The spin of two strongly repelling electrons on a ring of 7 sites

The seven sites have one orbital each, and the seven bonds are 1–2–…–7 and 1–7. The Hamiltonian is H = −t Σ hᵢⱼ + U Σ nᵢ↑nᵢ↓, where hᵢⱼ = Σσ (c†ᵢσ cⱼσ + h.c.) hops along a bond. Here t = −1, so energies are in units of |t|.

This finite Hubbard model holds two electrons, and E(S) is its lowest energy with total spin S. Which spin does the ground state have at large U, and from which U on can that be proved?

Each U that suffices for the proof is rounded up (after a tiny safety margin that can shift even round values).

The one-electron levels are −1.80194 (twice), −0.44504 (twice), 1.24698 (twice) and 2. The fully polarized state fills the lowest two, for an energy of −3.6039 at any U. Let T be the hopping, P project on states with no doubly occupied site, and Q = 1 − P. At U = ∞ only PTP is left.

S | multiplets in P | in Q | lowest of T | lowest of PTP
0 | 21 | 7 | −3.6039 | −3.2470
1 | 21 | 0 | −3.6039 | −3.6039

The triplet wins at U = ∞, and since that state feels no repulsion, its energy E* ≈ −3.6039 is an upper bound at every U. For another spin, let γ be the height of PTP above E*, and κ the depth of T below E*, so that Q(H − E*)Q ≥ U − κ. With B = QTP, the Schur complement shows that this spin lies above E* once U > κ + ‖B(PTP − E*)⁻¹B†‖, and more crudely once U > κ + ‖B‖²/γ. For S = 0 the crude value is about 0.0000 + 8.00/0.3569. Keeping all of QHQ gives the exact U at which the spin passes E*. Each value is rounded up and verified (<0.01 s in all), and covers every larger U.

S | κ | γ | ‖B‖² | U that suffices: crude | with the resolvent | with all of QHQ
0 | 0.0000 | 0.3569 | 8.00 | 22.5 | 3.61 | 0.01

So the ground state is a triplet for every U ≥ 0.01. The two electrons all fit in the lowest, degenerate level, so κ = 0 and reversing a spin can gain no hopping energy. Each other spin starts at or above E* and is concave in U, so it lies above E* for every U > 0. This is flat-band ferromagnetism. Uncertified values of E(S) − E*, for the spins that depend on U, are:

U | S = 0
0.5 | 0.061
1 | 0.107
2 | 0.168
5 | 0.251
10 | 0.296

Other electron numbers N < 7 go the same way. Near ties at U = ∞ are left undecided. Each other spin listed has no states in Q, and so stays above E* at every U.

N | E* | other S | κ | γ
3 | −4.4438 (S = 1/2) | 3/2 | −0.3949 | 0.3949
4 | −4.494 (S = 0 or 2, within 0.01) | – | – | –
5 | −3.589 (S = 1/2 or 3/2, within 0.01) | – | – | –
6 | −2.000 (S = 0, 1 or 3, within 0.01) | – | – | –